Weighted clusters for the spin-3/2 Heisenberg model on the bond-decorated honeycomb lattice

Spins 3/2 sit on the infinite honeycomb lattice with an extra site on every bond. Its 2D cell has five sites (A1, A2, B1 to B3), and B2(−1,0) is B2 shifted by (−1,0) cells. Each cell's six bonds are equivalent, with J = 1: A1–B1, A1–B2(−1,0), A1–B3(0,−1), A2–B1, A2–B2, A2–B3.
H = Σ J Sᵢ·Sⱼ counts each bond once, with ħ = 1. Bound the ground-state energy per site, e.

Bounds are rounded outwards (lower ones down, upper ones up), and a tiny safety margin can shift even round values. Gaps and percentages come from the printed numbers.

Let c be the mean of ⟨S·S⟩ over the bonds. Then e = 1.2 c. Adding angular momenta shows 3c ≥ −33/4 on a three-arm star (A1, B1, B2(−1,0), B3(0,−1)). Multiplying by 0.4 gives e ≥ −3.3000.

Any state bounds e from above. These repeat a unit along the given cell vectors, perhaps with commuting or disjoint gates on top, so that interval arithmetic can evaluate them on the infinite lattice.
optimized unit | repeated by | e ≤
five unentangled spins | (1,0) (0,1) | −2.7 + 10⁻⁶
five spins with 6 commuting gates exp(−iθSᶻSᶻ), one a bond, in local axes | (1,0) (0,1) | −3.0829
one 8-site and two 6-site clusters | (2,−4) (1,0) | −3.0190
two 8-site and one 4-site cluster joined by six 2-site gates | (2,−2) (1,1) | −3.1456

For Anderson's cluster bound, spread one cell's total coupling, 6 for c, over the matching terms in a cluster, to make an operator W. Averaged over its symmetry copies, ⟨W⟩ = 5e in the ground state, so e ≥ λ/5 for its lowest eigenvalue λ. The weights can be tuned, and other terms added with weights that cancel over equivalent places, since neither changes that average. These are four of 10 clusters tried with tuned weights, each the best trade-off of bound and simplicity in its size range:
I, A1 with its three neighbours: A1, B1, B2(−1,0), B3(0,−1)
II, A1 with its three neighbours and one further site: A1, B1, A2, B2(−1,0), B3(0,−1)
III, A1 with its three neighbours and two further sites: A1, B1, B2(−1,0), B3(0,−1), A2(−1,0), A2(0,−1)
IV, B1 with its two neighbours and four further sites: B1, A1, A2, B2, B3, B2(−1,0), B3(0,−1)

The table has certified lower bounds on e, with the number of free weights in brackets. The gap is from a row's best bound to the best trial state's energy, relative to that energy's magnitude, 3.1456.
cluster | sites | bonds | equal weights | tuned weights | added pair terms | added four-site terms | gap | seconds
I | 4 | 3 | −3.3001 | none free | none free | none free | 4.9% | <0.1
II | 5 | 4 | −3.4059 | −3.3001 (2) | −3.3001 (6) | −3.3001 (7) | 4.9% | 0.2
III | 6 | 5 | −3.4855 | −3.3001 (2) | −3.3001 (8) | −3.3001 (14) | 4.9% | 0.5
IV | 7 | 6 | −3.2639 | −3.2520 (1) | −3.2270 (4) | not run | 2.6% | 1
On IV, tuned weights close 10% of the gap from −3.2639 and added pair terms 21%.

Number the sites of IV from 1 to 7. Each row's terms share its weight evenly.
for | terms | equal weight | mean in a ground state of that W | tuned weight
c | 1–2, 1–3 | 2 | −2.568 | 2.5
c | 2–6, 2–7, 3–4, 3–5 | 4 | −2.796 | 3.5
Equal weights let c be −2.796 on 2–6 but −2.568 on the equivalent 1–2. Tuning gives these two terms the weights 0.88 and 1.3, and both means become −2.710 in a mixture of the tuned W's lowest states. For total Sᶻ = 5/2, 7/2, 9/2, 11/2, 13/2, W's lowest levels are −16.2599, −16.2599, −16.2599, −13.0413, −9.2716, and no other sector goes below the least of them. With these rounded weights, interval Cholesky factorization proves W ≥ −16.2600, so e ≥ −3.2520.

That optimum still tells apart operators that the lattice makes equivalent. Added terms equalize the set below, the best of up to four tried, using one of the three further free weights.
added terms | mean beforehand | weight
S·S on 1–4, 1–5, 1–6, 1–7 | 2.116 | −1.1
S·S on 4–5, 6–7 | 2.250 | 1.1
The two earlier weights are now 2.6, 3.4. With this rounding, W ≥ −16.1377, so e ≥ −3.2276, a gain of 0.0244. The table's −3.2270 comes from a separate certificate, with all four free weights tuned to seven decimals.

The best lower bound is the table's entry for IV with added pair terms, whose certificate isn't printed. So −3.2270 ≤ e ≤ −3.1456, which is 0.4456 to 0.5270 below the unentangled state's −2.7. Quantum Monte Carlo on 980 sites at temperature 1/20 gives an uncertified −3.1808 ± 0.0005, 57% of the way from the lower bound to the upper.